The ground-state spin of Mn₄Fe₃ as a fan of 5 triangles

Sites 1, 3, 4, 6 are Mn²⁺ (s = 5/2); sites 2, 5, 7 are Fe³⁺ (s = 5/2). H = Σ J Sᵢ·Sⱼ over 11 bonds (model values, cm⁻¹):
J = 10 on 1–2, 1–7, 2–3, 2–7, 4–5, 5–6, 5–7, 6–7
J = 4 on 3–7, 4–7
J = 3 on 3–4
Without diagonalizing, which total spin from 1/2 to 35/2 has the least energy E(S)? M is the total Sᶻ.

Bounds are rounded outwards (lower ones down, upper ones up) unless marked “about”. Differences and the percentage come from the printed bounds.

Lieb–Mattis fails on the loop 1–2–7–1, with its 3 antiferromagnetic bonds. A best collinear state turns 2, 5, 7 down and frustrates 2–7, 3–4, 5–7, for an energy −568.75 + 2×143.75 = −281.25 and |M| = 5/2.

S(A) sums the spins on the sites A, and a ⊗ b → c gives the sizes of two spins and of their sum. In a coupled state Sᵢ acts as gᵢS(A) (projection theorem), with g = 1 at first. Joining A to B adds the energy K times the product S(A)·S(B), where K = Σ J gᵢgⱼ over the bonds between them:
  Align S(1,3) to 5: g = 1/2.
  S(1,3) with S₂, 5 ⊗ 5/2 → 5/2: product (8.75 − 30 − 8.75)/2 = −15, K = 2×10×(1/2) = 10, energy −150; g scales by (30 − 15)/8.75 = 12/7 and −5/7.
  S(1,2,3) with S₅, 5/2 ⊗ 5/2 → 5: product (30 − 8.75 − 8.75)/2 = 6.25, K = 0, energy 0; g scales by 1/2 and 1/2.
  S(1,2,3,5) with S₄, 5 ⊗ 5/2 → 5/2: product (8.75 − 30 − 8.75)/2 = −15, K = 3×(3/7) + 10×(1/2) = 44/7, energy −660/7; g scales by (30 − 15)/8.75 = 12/7 and −5/7.
  S(1…5) with S₆, 5/2 ⊗ 5/2 → 3: product (12 − 8.75 − 8.75)/2 = −2.75, K = 10×(6/7) = 60/7, energy −165/7; g scales by 1/2 and 1/2.
  S(1…6) with S₇, 3 ⊗ 5/2 → 1/2: product (0.75 − 12 − 8.75)/2 = −10, K = 10×(18/49) + 10×(−15/49) + 4×(18/49) + 4×(−5/14) + 10×(3/7) + 10×(1/2) = 487/49, energy −4870/49.
So min E ≤ −150 − 660/7 − 165/7 − 4870/49 = −17995/49, with S = 1/2. A matrix-product state certifies E(3/2) ≤ −393.34. Any sector with a lower bound above that is out.

Split H − 42M into solvable pieces, whose minima add up to a lower bound. M′ is a piece's own M:
  2 S₂·S₃ − 6M′ is least at 5/2 ⊗ 5/2 → 2: 2×(−5.75) − 6×2 = −23.5; likewise S₄·S₅
  3 S₃·S₄ − 9M′ is least at 5/2 ⊗ 5/2 → 2: 3×(−5.75) − 9×2 = −35.25
  4 S₂·S(1,3) − 21M′ is least at 5/2 ⊗ 5 → 9/2: 4×(−7) − 21×(9/2) = −122.5; likewise S₅·S(4,6)
  4 S₇·S(1,6) − 12M′ is least at 5/2 ⊗ 5 → 5/2: 4×(−15) − 12×(5/2) = −90
  3 S(1,2,7)² − 9M′ is least at spin 1/2: 3×0.75 − 9×(1/2) = −2.25; likewise S(5,6,7)²
  2 S(2,3,7)² − 6M′ is least at spin 1/2: 2×0.75 − 6×(1/2) = −1.5; likewise S(4,5,7)²
Bonds in several pieces get their full J: 6 + 4 = 10 on 1–2, 1–7, 2–7; 2×4 + 2 = 10 on 2–3 (and bonds equivalent by symmetry). The pieces' fields total 21 + 12 + 9 = 42 on 1, 6; 21 + 9 + 2×6 = 42 on 2, 3, 4, 5; 12 + 2×9 + 2×6 = 42 on 7. Subtract the squares' s(s+1) terms, 262.5. The sum is −2×23.5 − 35.25 − 2×122.5 − 90 − 2×2.25 − 2×1.5 − 262.5 = −687.25, so at M = S, E(S) ≥ −687.25 + 42S. That reaches −393.34 at S ≈ 7.00, and excludes S ≥ 15/2.

A moment bound minimizes ⟨H⟩ requiring only ⟨O†O⟩ ≥ 0 for spin polynomials O of a given degree (at degree 3, scalars and vectors on connected sites), and that S² acts as S(S+1) in the moments used. Optimality adds two facts about a sector's lowest state: ⟨[H, Sᵢ·Sⱼ×Sₖ]⟩ = 0, and ⟨[O, [H, O]]⟩ ≥ 0 for O = Σ c Sᵢ·Sⱼ. Certified bounds on E(S) (costs are for S = 3/2), with a dash where one wasn't run:
S | multiplets | degree 1 (12 moments, <0.1 s) ≥ | degree 2 (135, <0.1 s) ≥ | + optimality (135, 0.1 s) ≥ | + degree 3 (645, 1 s) ≥ | trial ≤
1/2 | 1050 | −449.84 | −391.85 | −391.22 | −389.85 | −389.26
3/2 | 1974 | −456.26 | −397.18 | −396.30 | −393.65 | −393.34
5/2 | 2666 | −457.50 | −397.07 | −396.06 | −392.80 | −392.25
7/2 | 3060 | −453.41 | −390.33 | – | – | –
9/2 | 3150 | −443.71 | −376.86 | – | – | –
11/2 | 2975 | −428.21 | −357.20 | – | – | –
13/2 | 2604 | −406.89 | −331.51 | – | – | –
At S = 1/2 the degree 3 minimization didn't converge, so that bound holds but may be needlessly low.
The spins not listed are already excluded.

Degree 1 removes none; degree 2 removes S = 1/2 and 7/2 to 13/2; optimality removes none; degree 3 removes S = 5/2. E(3/2) is enclosed to 0.31 cm⁻¹ (0.079% of 393.34). So the ground state has S = 3/2, and not the collinear 5/2. The lowest level of another spin lies between −392.8 + 393.34 = 0.54 and −392.25 + 393.65 = 1.4 cm⁻¹ higher. In H − hM, no higher spin crosses before h = 0.54 cm⁻¹, about 0.58 T at g = 2 (0.9337 cm⁻¹ per tesla).

Uncertified mean ⟨Sᶻᵢ⟩ at M = S = 3/2 in the last relaxation (trial state in brackets): 1.23 (1.23) on {1,6}, −0.13 (−0.12) on {2,5}, 0.37 (0.37) on {3,4}, −1.46 (−1.46) on {7}. Over all sites they add up to M, apart from rounding.